A renormalized lower bound for the spin-1 XXZ chain

Each site n ∈ ℤ has a spin Sₙ of length 1 (ħ = 1), and

H = Σₙ [SˣₙSˣₙ₊₁ + SʸₙSʸₙ₊₁ − 0.5 SᶻₙSᶻₙ₊₁].

Bound the ground-state energy per site, e, by consistent marginals that a matrix-product tensor compresses.

Bounds are rounded outwards (lower ones down, upper ones up). Gaps come from the printed numbers.

Turning every second spin by π about y makes the summand −SˣₙSˣₙ₊₁ + SʸₙSʸₙ₊₁ + 0.5 SᶻₙSᶻₙ₊₁, and all below is in that frame. Take the matrix-product state with A(+) = [[−5, −3], [−3, 2]], A(0) = [[8, 0], [0, −5]] and A(−) = [[−5, 3], [3, 2]]. On the entries 11, 12, 22 of a symmetric M, its transfer map M → ΣAMAᵀ is [[114, 0, 18], [0, −42, 0], [18, 0, 33]], with leading eigenvalue (147 + 9√97)/2 ≈ 117.82. Contracting with the fixed point [[0.825, 0], [0, 0.175]] (shown rounded) on both sides gives ⟨SˣₙSˣₙ₊₁⟩ = 0.88484, ⟨SʸₙSʸₙ₊₁⟩ = −0.20375 and ⟨SᶻₙSᶻₙ₊₁⟩ = 0.10391, so e ≤ −1.0366. Bond dimension χ = 48 gives e ≤ −1.0417. The best product state found has −1.0000, which puts the correlation energy at about 0.0417. Gaps to −1.0417, in brackets below, are fractions of that.

Minimizing the energy over density matrices of a window whose left and right marginals agree gives e ≥ −1.187 on 2 sites (348%), −1.104 on 3 (149%), −1.078 on 4 (87%) and −1.065 on 5 (56%), the last in 2 s.

Beyond four sites, keep only ω = (1⊗W⊗1)ρ(1⊗W⊗1)ᵀ, of side 9χ², where W sends the inner spins to the product of their matrices: ++ → [[34, 9], [9, 13]], +0 → [[−40, 15], [−24, −10]], +− → [[16, −21], [21, −5]], 0+ → [[−40, −24], [15, −10]], 00 → [[64, 0], [0, 25]], 0− → [[−40, 24], [−15, −10]], −+ → [[16, 21], [−21, −5]], −0 → [[−40, −15], [24, −10]], −− → [[34, −9], [−9, 13]], and so on. If R and L multiply in one more spin's matrix on the right and on the left, the next length's ω′ ⪰ 0 has tr_right ω′ = (1⊗R)ω(1⊗R)ᵀ and tr_left ω′ = (L⊗1)ω(L⊗1)ᵀ. The state is also averaged over the rotation by π about z and the rotation by π about x, which the four-site ρ must respect. The true state meets all these conditions whatever the tensor, so each entry below is a lower bound on e. A column ends when it stalls, closes the gap or grows costly.

sites | side of ρ | the tensor above | a χ = 3 tensor with energy −1.0404
6 | 729 | −1.059 (41%), 0.3 s | −1.058 (39%), 2 s
8 | 6561 | −1.053 (27%), 0.4 s | −1.0509 (22%), 5 s
12 | 3¹² | −1.0500 (20%), 0.7 s | −1.0462 (11%), 8 s
16 | 3¹⁶ | −1.0492 (18%), 1 s | −1.0447 (7.2%), 12 s
24 | 3²⁴ | −1.0488 (17%), 2 s | −1.0439 (5.3%), 25 s
32 | 3³² | −1.0487 (17%), 2 s | not run

Compression leaves a gap of 0.0022 at best in this table, 11 times smaller than the 0.0233 of five full sites. A random χ = 2 tensor gives −1.061 (46%) on 12 sites. Altogether −1.0439 ≤ e ≤ −1.0417. The lower bound comes from the table's entry for 24 sites and χ = 3, and the upper from the state with χ = 48, by separate certificates that are not printed.

uncertified mean, in the turned frame | optimum on 24 sites, χ = 3 | a trial state of large χ
SˣₙSˣₙ₊₁ | 0.5408 | 0.6502
SʸₙSʸₙ₊₁ | −0.5647 | −0.4517
SᶻₙSᶻₙ₊₁ | 0.1234 | 0.1205